Random springs in a harmonic square–octagon lattice: the zero-point energy

Atoms of mass 1 on the infinite square–octagon lattice (the 4.8.8 tiling, whose squares are joined by link bonds) have one displacement x each. A site has 2 square bonds and 1 link bond. A bond costs ½K(x_i − x_j)², with K = 2 (square) and 1 (link). Independently, with probability 1/2, each link bond has its stiffness multiplied by 1/4.
Bound the quantum ground-state energy per atom, e, with ħ = 1.

Bounds and ranges, including those in percent, are rounded outwards (lower ends down, upper ends up). Gaps and other percentages come from the printed bounds.

Let ξ = 1 or 1/4 be the factor on a link bond's stiffness, so that ξ_k = ⟨ξᵏ⟩ = 5/8, 17/32, 65/128, 257/512. With D the force-constant matrix in mass-weighted coordinates, e = ½ tr √D per atom. This is 1.044615 to 1.044667 if every ξ = 1, and 0.933017 to 0.933056 if every ξ = 1/4. It is jointly concave in the ξ's and, as a trace norm, jointly convex in their square roots. By Jensen's inequality, the uniform crystal with ξ = 5/8 gives e ≤ 0.99473, and that with ξ = 9/16 = ⟨√ξ⟩² gives e ≥ 0.98549. Raising one ξ lowers D^(−1/2), and with it the slope of e in any other, so e is also concave in the probability. Two pure domains thus give e ≥ 1/2 × 1.044615 + 1/2 × 0.933017 ≥ 0.98881.

At most μ₀ = 1 mode per atom can have ω > 0. The moments μ_k = tr Dᵏ per atom are sums over closed walks on the springs. Staying on one has the weight K(1/m_i + 1/m_j), and stepping to another at the same atom ±K/m. Using one link bond j times brings a factor ξ_j:
μ₁ = 4 + ξ₁ = 37/8
μ₂ = 24 + 8ξ₁ + 2ξ₂ = 481/16
μ₃ = 160 + 72ξ₁ + 24ξ₂ + 4ξ₃ = 7033/32
μ₄ = 1152 + 640ξ₁ + 256ξ₂ + 16ξ₁² + 64ξ₃ + 8ξ₄ = 110769/64

Now 2e sums ω over the modes, and μ_k sums ω²ᵏ. By Hölder's inequality, e ≤ ½√(μ₀μ₁) ≤ 1.0753 and e ≥ ½√(μ₁³/μ₂) ≥ 0.9070. Polynomials that are nonnegative for ω ≥ 0 and have no odd power beyond ω, summed over the modes, do better:
(ω − 1.5)²(ω − 3)²(ω² + 9ω + 24.75) = ω⁶ − 27ω⁴ + 379.6875ω² − 820.125ω + 501.1875 ≥ 0, so 1640.25e ≤ 501.1875μ₀ + 379.6875μ₁ − 27μ₂ + μ₃, or e ≤ 1.0153.
ω(ω − 2)²(ω − 3)²(31ω³ + 310ω² + 1111ω + 1500) = 31ω⁸ − 842ω⁶ + 8623ω⁴ − 50004ω² + 54000ω ≥ 0, so 108000e ≥ 50004μ₁ − 8623μ₂ + 842μ₃ − 31μ₄, or e ≥ 0.9577.

Such polynomials with n double roots need the moments up to μ_2n, and the best roots are Gauss nodes. The moments are exact, from an expansion in the fluctuations of ξ with the listed number of terms.
n | μ_2n/μ_(2n−1) | terms | e ≥ | e ≤ | gap/upper bound | seconds from n − 1 to n
2 | 7.87 | 19 | 0.958 | 1.013 | 5.4% | 0.003
3 | 8.53 | 55 | 0.9744 | 0.9947 | 2.0% | 0.003
4 | 8.79 | 144 | 0.9835 | 0.9930 | 0.96% | 0.004
5 | 8.91 | 359 | 0.9858 | 0.9920 | 0.63% | 0.006
6 | 8.98 | 870 | 0.9874 | 0.9912 | 0.38% | 0.008
8 | 9.08 | 4880 | 0.98907 | 0.99079 | 0.17% | 0.03
10 | 9.15 | 26374 | 0.98974 | 0.99063 | 0.090% | 0.2
12 | 9.22 | 138610 | 0.98996 | 0.99053 | 0.058% | 1
14 | 9.27 | 720138 | 0.99011 | 0.99048 | 0.037% | 6
16 | 9.32 | 3691311 | 0.990214 | 0.990460 | 0.025% | 29
In all, 0.990214 ≤ e ≤ 0.990460.

The random mixture lies 0.13% to 0.17% above two pure domains. At other probabilities, with n = 15:
probability | μ₁ | μ₂ | e ≥ | e ≤ | excess over domains
0.1 | 4.925 | 33.2125 | 1.033872 | 1.034090 | 0.03% to 0.07%
0.25 | 4.8125 | 32.03125 | 1.017716 | 1.017958 | 0.09% to 0.13%
0.75 | 4.4375 | 28.09375 | 0.96186 | 0.96219 | 0.09% to 0.14%
0.9 | 4.325 | 26.9125 | 0.94450 | 0.94484 | 0.02% to 0.08%